Moment hierarchy for the spin-1/2 XXZ model in a field on a modulated square-octagon lattice, J = (−0.5, 0.6, 1, 1), Δ = 2, h = 2.5

Spins 1/2 with Pauli matrices X, Y, Z sit on an infinite square-octagon lattice with a periodic pattern of couplings. Its 2D cell has four sites (A1, A2, B, C), and C(−1,0) is C shifted by (−1,0) cells. Each cell's six bonds form four symmetry classes:
class 1, J₁ = −0.5: A1–B, A2–B (making three-site paths)
class 2, J₂ = 0.6: B–C(−1,0) (making dimers)
class 3, J₃ = 1: A1–C, A2–C (making three-site paths)
class 4, J₄ = 1: A1–A2(0,1) (making dimers)
H = Σ J (XᵢXⱼ + YᵢYⱼ + Δ ZᵢZⱼ) − h Σ Zᵢ counts each bond once, with Δ = 2 and h = 2.5. Bound the ground-state energy per site, e.

Bounds and proved ranges are rounded outwards (lower ends down, upper ends up), and the levels in the term-by-term sum down. Gaps and percentages come from the printed numbers.

Let t₁, t₂, t₃, t₄ be the means of ⟨XX + YY⟩ over each class, z₁, z₂, z₃, z₄ those of ⟨ZZ⟩ over each class and m(A), m(B), m(C) those of ⟨Z⟩ over each letter's sites. Then e = −0.25 t₁ + 0.15 t₂ + 0.5 t₃ + 0.25 t₄ − 0.5 z₁ + 0.3 z₂ + z₃ + 0.5 z₄ − 1.25 m(A) − 0.625 m(B) − 0.625 m(C). Averaged over spin rotations about z, a bond has ⟨XX⟩ = ⟨YY⟩ = t/2. Let each bond take the field |J| from an A site, 1.5625 |J| from a B site and (25/26)|J| from a C site. One bond splits into blocks with ZZ = −1 and 1, with levels 1 ± √(1² + 0.28125²), −2.28125, 0.28125 in class 1; −1.2 ± √(1.2² + (75/208)²), −327/1040, 2823/1040 in class 2; −2 ± √(2² + (1/26)²), 1/26, 103/26 in class 3; −4, 0, 0, 4 in class 4. Term by term, e ≥ −(1/2) × 2.28125 − (1/4) × 2.4531 − (1/2) × 4.0004 − (1/4) × 4 = −4.7541.

Any state bounds e from above. These repeat a unit along the given cell vectors, perhaps with commuting or disjoint gates on top, so that interval arithmetic can evaluate them on the infinite lattice.
optimized unit | repeated by | e ≤
four unentangled spins | (1,0) (0,1) | −2.55 + 10⁻⁶
four spins with 6 commuting gates exp(−iθSᶻSᶻ), one a bond, in local axes | (1,0) (0,1) | −2.8748
one 16-site cluster | (2,−2) (1,1) | −2.8848
one 16-site cluster joined by four 4-site gates | (1,0) (0,4) | −2.9236

The matrix ⟨P†Q⟩ over any list of operators is positive semidefinite in every state. A ground state averaged over symmetries keeps its energy, so entries can be equated under translations and 2 point operations, and many vanish or coincide by spin symmetries and time reversal. Optimizing over the remaining entries, or moments, is a semidefinite program, whose dual certificate is verified in interval arithmetic. Lists are centred on A1, B and C, with 1 included, and reach is the sum of an operator's sites' distances from the centre, in bonds. For example, with A1, B, C, A2(0,1) as sites 0 to 3, the matrix's real part includes
P \ Q | X₀ | X₁ | X₂ | iZ₀Y₂ | iZ₀Y₃
X₀ | 1 | (1/2)t₁ | (1/2)t₃ | (1/2)t₃ | (1/2)t₄
X₁ | (1/2)t₁ | 1 | ⟨X₁X₂⟩ | 0 | 0
X₂ | (1/2)t₃ | ⟨X₁X₂⟩ | 1 | −z₃ | 0
iZ₀Y₂ | (1/2)t₃ | 0 | −z₃ | 1 | ⟨Y₂Y₃⟩
iZ₀Y₃ | (1/2)t₄ | 0 | 0 | ⟨Y₂Y₃⟩ | 1

rung | operators added (how many at each centre) | moments | e ≥ | relative gap to −2.9236 | seconds
1 | X, Y, Z to reach 1 (12+12+12); H's own bond strings to reach 1 (9+9+9) | 42 | −3.0913 | 5.7% | <0.1
2 | X, Y, Z to reach 2 (27+27+27); H's own bond strings to reach 3 (27+27+27) | 333 | −3.0904 | 5.7% | 0.1
3 | other Pauli strings on bonds to reach 1 (18+18+18) | 378 | −2.9774 | 1.8% | 0.1
4 | products of spins two steps apart to reach 2 (72+72+72) | 878 | −2.9430 | 0.66% | 0.7
5 | three-spin products to reach 2 (81+81+81) | 1006 | −2.9399 | 0.56% | 2
6 | X, Y, Z to reach 3 (51+51+51); other Pauli strings on bonds to reach 3 (54+54+54); three-spin products to reach 4 (270+270+270) | 4038 | −2.9305 | 0.24% | 28
Three-spin products live on connected triples.

Starting from rung 5's −2.9399, each group of operators is either dropped or extended by one shell, and the extensions' gains were used to choose rung 6:
operators | e ≥ if dropped | next reach (how many) | moments | e ≥ if extended
X, Y, Z | −2.9405 | 3 (51+51+51) | 1794 | −2.9345
H's own bond strings | −2.9407 | 5 (54+54+54) | 2192 | −2.9364
other Pauli strings on bonds | −2.9401 | 3 (54+54+54) | 1617 | −2.9366
products of spins two steps apart | −2.9431 | not run | – | –
three-spin products | −2.9430 | 3 (243+243+243) | 2182 | −2.9359
Of the extensions that were run, that of X, Y, Z gains most, 0.0054 or 33% of that rung's gap. Adding other Pauli strings on bonds gained 0.113 at first, but only 0.0002 of that is lost by dropping them now.

Rung 6 raises the −4.7541 found by hand to −2.9305, with a separate certificate that isn't printed. So −2.9305 ≤ e ≤ −2.9236, which is 0.3736 to 0.3805 below the unentangled state's −2.55. Diagonalizing 16 sites with periods (2,0) (0,2) gives an uncertified −2.9317, which the lower bound rules out for the infinite lattice. Minimizing and maximizing a mean under rung 5 and e ≤ −2.9236 bounds it too.
symmetry-averaged mean | rung 6, uncertified | best trial state | proved range
t₁ | 0.053 | 0.042 | −0.025 to 0.197
t₂ | −0.320 | −0.310 | −0.580 to −0.072
t₃ | −1.090 | −1.075 | not run
t₄ | −0.148 | −0.094 | not run
z₁ | 0.783 | 0.800 | not run
z₂ | −0.595 | −0.624 | not run
z₃ | −0.774 | −0.791 | not run
z₄ | 0.606 | 0.645 | not run
m(A) | 0.796 | 0.814 | not run
m(B) | 0.980 | 0.983 | not run
m(C) | −0.579 | −0.610 | −0.701 to −0.307
XX on A1–A2 (2 steps) | 0.185 | not run | 0.128 to 0.271
XX on A1–B(1,0) (2 steps) | 0.056 | not run | 0.006 to 0.136
XX on A1–A1(1,0) (3 steps) | 0.014 | not run | −0.163 to 0.248
XX on A1–A1(0,1) (3 steps) | −0.044 | not run | not run
XX on A1–A2(1,1) (4 steps) | −0.013 | not run | not run

At other values of h, rung 5 and a state with commuting gates, its repeating unit and angles chosen afresh for each row, give these bounds, beside some of the rung's uncertified means:
h | e ≥ | e ≤ | relative gap | m(A) | m(B) | m(C) | XX on A1–A2
1 | −2.5945 | −2.5502 | 1.7% | 0.01 | 0.03 | 0.004 | 0.07
1.5 | −2.6071 | −2.5502 | 2.2% | 0.04 | 0.15 | −0.01 | 0.09
2 | −2.7138 | −2.6275 | 3.3% | 0.44 | 0.84 | −0.28 | 0.19
3 | −3.1870 | −3.1222 | 2.1% | 0.78 | 0.98 | −0.55 | 0.19
3.5 | −3.4356 | −3.3697 | 2.0% | 0.79 | 0.98 | −0.56 | 0.19
4.5 | −3.9350 | −3.8652 | 1.8% | 0.79 | 0.98 | −0.56 | 0.19